Beyond T2 with three-electron density matrices: CaBr₂ with Ca–Br1 at 3.1 Å, (8e, 8o)

The model geometry is linear, with these bond lengths in Å: each Ca–Br 2.60. From there Ca–Br1 is set to 3.1 Å, the pieces moving rigidly. H is the Coulomb Hamiltonian of 8 electrons in the 8 natural orbitals of a ¹A₁ CASSCF/def2-SVP solution, with 41 inner orbitals (21 a₁, 2 a₂, 9 b₁, 9 b₂) kept full. This finite model is defined by its integrals in double precision, and its lower bounds say nothing about the continuum.

Orbitals (C2v labels; main atomic weights; outer means beyond the valence shells):
1 (a₁): σ on Br1; Br1 4p 72%, Br1 4s 16%
2 (b₁), 3 (b₂): Br2 4pπ
4 (a₁): Br2 4pσ
5 (a₁): outer Br2 dσ
6 (b₁), 7 (b₂): outer Br2 dπ
8 (a₁): partly outer σ

The determinant Φ with occupations |22220000⟩ lies at −5821.0605 hartree. E is H's lowest singlet eigenvalue, in millihartree (mEh) from there, and −E will be called the correlation energy. How much of the gap that the two-electron conditions leave do the four three-electron conditions close, and which of them matter?

Energy bounds are rounded outwards (lower ones down, upper ones up). The gaps and percentages that follow come from the printed numbers.

⟨H⟩ is linear in the one- and two-electron density matrices (the moments), so its minimum under conditions that every state obeys is a lower bound, here certified in interval arithmetic. The minimizing moments are called the optimum. With annihilators a, occupations n = a†a and their total N, ⟨B†B⟩ ≥ 0 for any linear combination B of monomials aa (D), a†a† (Q) or a†a (G). For aaa (T1) or a†aa (T2), the three-electron terms cancel in ⟨B†B + BB†⟩ ≥ 0. The moments are spin-invariant, and obey the sum rules ⟨X(N − 8)⟩ = ⟨XS_z⟩ = 0 for X = 1 or a†a.

Full CI (492 ¹A₁ functions) gives a state Ψ with the leading weights |22220000⟩ 0.972, |21211100⟩ 0.0042, |22111010⟩ 0.0042, |02220002⟩ 0.0041, |21120110⟩ 0.0027, |22202000⟩ 0.0026. Ψ proves E ≤ −47.8139 and is numerically exact, so a lower bound's gap to that is its own slack. With two-electron moments alone:
conditions | E ≥ | gap | gap over −E | seconds
DQG | −51.15 | 3.3361 | 7.0% | 0.2
DQG+T1 | −48.332 | 0.5181 | 1.1% | 0.3
DQG+T1+T2 | −47.8609 | 0.0470 | 0.098% | 2.1

T1 and T2 each ask only that a sum of two squares be positive. With three-electron moments as further unknowns, each square can be held positive alone: ⟨B†B⟩ ≥ 0 for B of type aaa (D3) and a†a†a† (Q3), which add up to T1, and a†aa (E3) and a†a†a (F3), which add up to T2. The sum rules, now also with X = a†a†aa, tie the 56 electron triples to the 28 pairs. The unknowns grow from 352 to 4,488, and the new conditions are matrices of these sizes, by spatial symmetry.
operators | a₁ | a₂ | b₁ | b₂
D3, Q3, spin 1/2 | 52 | 32 | 42 | 42
D3, Q3, spin 3/2 | 12 | 16 | 14 | 14
E3, F3, spin 1/2 | 160 | 96 | 128 | 128
E3, F3, spin 3/2 | 64 | 48 | 56 | 56

Each line below adds some of them to DQG+T1+T2. An eigenvalue is the least value of a condition's mean square over B with coefficients of norm 1, and the last column has those below −10⁻⁵ of the conditions left out, at the optimum found. That optimum is uncertified. Its three-electron moments do not enter ⟨H⟩ and need not be unique, so one violated inequality can sometimes be mended at no cost, even where the whole condition cannot.
added | E ≥ | gap over −E | share of the DQG+T1+T2 gap closed | seconds | eigenvalues
D3 and Q3 | −47.8609 | 0.098% | 0% | 54 | E3 −0.00094, F3 −0.00092
E3 | −47.8173 | 0.0071% | 93% | 60 | Q3 −0.00007, F3 −0.00009
F3 | −47.8164 | 0.0052% | 95% | 63 | D3 −0.00015, E3 −0.00021
E3 and F3 | −47.8147 | 0.0017% | 98% | 71 | –
all four | −47.8147 | 0.0017% | 98% | 69 | –

With D3 and Q3, the optimum violates E3, for example on orbitals 2, 3 [Br2 4pπ], 4 [Br2 4pσ] and 6, 7 [outer Br2 dπ]. Take B₁ = a†₆↑a₄↑a₃↑, B₂ = a†₃↓a₆↓a₄↑, B₃ = a†₂↓a₇↓a₄↑ and B₄ = a†₂↑a₇↑a₄↑.
rounded mean of | Ψ | optimum
B₁†B₁ = n₃↑n₄↑(1−n₆↑) = n₃↑n₄↑ − n₃↑n₄↑n₆↑ | 0.980423 | 0.980375
B₂†B₂ = (1−n₃↓)n₄↑n₆↓ | 0.000582 | 0.000566
B₃†B₃ = (1−n₂↓)n₄↑n₇↓ | 0.000582 | 0.000566
B₄†B₄ = (1−n₂↑)n₄↑n₇↑ | 0.000578 | 0.000562
B₁†B₂ = −n₄↑a†₃↑a†₃↓a₆↓a₆↑ | 0.005800 | 0.005597
B₁†B₃ = n₄↑a†₂↓a†₃↑a₇↓a₆↑ | 0.008317 | 0.008377
B₁†B₄ = n₄↑a†₂↑a†₃↑a₇↑a₆↑ | −0.021001 | −0.021328
B₂†B₃ = −n₄↑a†₂↓a†₆↓a₇↓a₃↓ | 0.000098 | 0.000077
B₂†B₄ = −n₄↑a†₂↑a†₆↓a₇↑a₃↓ | −0.000244 | −0.000274
B₃†B₄ = −n₄↑a†₂↑a†₇↓a₇↑a₂↓ | −0.000351 | −0.000384
For B = B₁ + 13B₂ + 19B₃ + 51B₄, the last column gives ⟨B†B⟩ = 0.980375 + 169×0.000566 + 361×0.000566 + 2601×0.000562 + 26×0.005597 + 38×0.008377 − 102×0.021328 + 494×0.000077 − 1326×0.000274 − 1938×0.000384 = −0.038969, against 0.161635 in Ψ. T2 lets this pass, because the optimum's ⟨BB†⟩ is about 21, which makes up for it. Imposing this 4×4 block alone gains next to nothing.

With E3, the optimum violates F3, for example on orbitals 1 [σ on Br1], 2, 3 [Br2 4pπ] and 6, 7 [outer Br2 dπ]. Take B₁ = a†₆↑a†₇↑a₁↓, B₂ = a†₂↑a†₃↑a₁↓, B₃ = a†₁↑a†₃↑a₂↓ and B₄ = a†₁↑a†₂↑a₃↓.
rounded mean of | Ψ | optimum
B₁†B₁ = n₁↓(1−n₆↑)(1−n₇↑) = n₁↓ − n₁↓n₆↑ − n₁↓n₇↑ + n₁↓n₆↑n₇↑ | 0.980317 | 0.980312
B₂†B₂ = n₁↓(1−n₂↑)(1−n₃↑) | 0.000509 | 0.000506
B₃†B₃ = (1−n₁↑)n₂↓(1−n₃↑) | 0.000024 | 0.000020
B₄†B₄ = (1−n₁↑)(1−n₂↑)n₃↓ | 0.000024 | 0.000020
B₁†B₂ = n₁↓a†₂↑a†₃↑a₇↑a₆↑ | −0.021279 | −0.021283
B₁†B₃ = a†₁↓a₇↑a₆↑a†₁↑a†₃↑a₂↓ = −a†₁↑a†₁↓a†₃↑a₇↑a₆↑a₂↓ | 0.000000 | −0.000003
B₁†B₄ = a†₁↓a₇↑a₆↑a†₁↑a†₂↑a₃↓ = −a†₁↑a†₁↓a†₂↑a₇↑a₆↑a₃↓ | 0.000000 | 0.000003
B₂†B₃ = −(1−n₃↑)a†₁↑a†₁↓a₂↓a₂↑ | 0.000000 | 0.000036
B₂†B₄ = (1−n₂↑)a†₁↑a†₁↓a₃↓a₃↑ | 0.000000 | −0.000036
B₃†B₄ = −(1−n₁↑)a†₂↑a†₂↓a₃↓a₃↑ | −0.000004 | 0.000000
For B = B₁ + 39B₂ − 35B₃ + 35B₄, the last column gives ⟨B†B⟩ = 0.980312 + 1521×0.000506 + 1225×0.000020 + 1225×0.000020 − 78×0.021283 + 70×0.000003 + 70×0.000003 − 2730×0.000036 − 2730×0.000036 − 2450×0.000000 = −0.057276, against 0.163344 in Ψ. T2 lets this pass, because the optimum's ⟨BB†⟩ is about 21, which makes up for it. Imposing this 4×4 block alone gains next to nothing.

With F3, the optimum violates E3, for example on orbitals 2 [Br2 4pπ], 4 [Br2 4pσ], 5 [outer Br2 dσ], 6 [outer Br2 dπ] and 8 [partly outer σ]. Take B₁ = a†₈↓a₄↑a₂↑, B₂ = a†₈↓a₆↑a₅↑ and B₃ = a†₆↓a₈↑a₅↑.
rounded mean of | Ψ | optimum
B₁†B₁ = n₂↑n₄↑(1−n₈↓) = n₂↑n₄↑ − n₂↑n₄↑n₈↓ | 0.979501 | 0.979496
B₂†B₂ = n₅↑n₆↑(1−n₈↓) | 0.001338 | 0.001337
B₃†B₃ = n₅↑(1−n₆↓)n₈↑ | 0.000033 | 0.000033
B₁†B₂ = (1−n₈↓)a†₂↑a†₄↑a₆↑a₅↑ | −0.035484 | −0.035489
B₁†B₃ = a†₂↑a†₄↑a₈↓a†₆↓a₈↑a₅↑ = −a†₂↑a†₄↑a†₆↓a₈↓a₈↑a₅↑ | 0.000001 | −0.000001
B₂†B₃ = −n₅↑a†₆↑a†₆↓a₈↓a₈↑ | −0.000001 | 0.000090
For B = B₁ + 24B₂ − 27B₃, the last column gives ⟨B†B⟩ = 0.979496 + 576×0.001337 + 729×0.000033 − 48×0.035489 + 54×0.000001 − 1296×0.000090 = −0.046393, against 0.072256 in Ψ. T2 lets this pass, because the optimum's ⟨BB†⟩ is about 7.6, which makes up for it. Imposing this 3×3 block alone gains next to nothing.

The optima can be compared with Ψ. In this selection, n with no arrow counts both spins, and S is an orbital's spin.
rounded mean of | Ψ | all four | DQG+T1+T2 | DQG
n₁ | 1.990 | 1.990 | 1.990 | 1.990
n₂, n₃ | 1.988 | 1.988 | 1.988 | 1.984
n₄ | 1.977 | 1.977 | 1.977 | 1.980
n₅ | 0.016 | 0.016 | 0.016 | 0.019
n₆, n₇ | 0.016 | 0.016 | 0.016 | 0.016
n₈ | 0.009 | 0.009 | 0.009 | 0.009
a†₈↑a†₈↓a₁↓a₁↑ | −0.065 | −0.065 | −0.065 | −0.065
a†₅↑a†₅↓a₄↓a₄↑ | −0.051 | −0.051 | −0.051 | −0.039
a†₆↑a†₆↓a₄↓a₄↑ | −0.046 | −0.046 | −0.046 | −0.050
S₄·S₅ | −0.006 | −0.006 | −0.006 | −0.006
S₂·S₆ | −0.005 | −0.005 | −0.005 | −0.005

So −47.8147 ≤ E ≤ −47.8139. The three-electron conditions divide the gap by about 0.0470/0.0008 = 59, for 33 times the run time.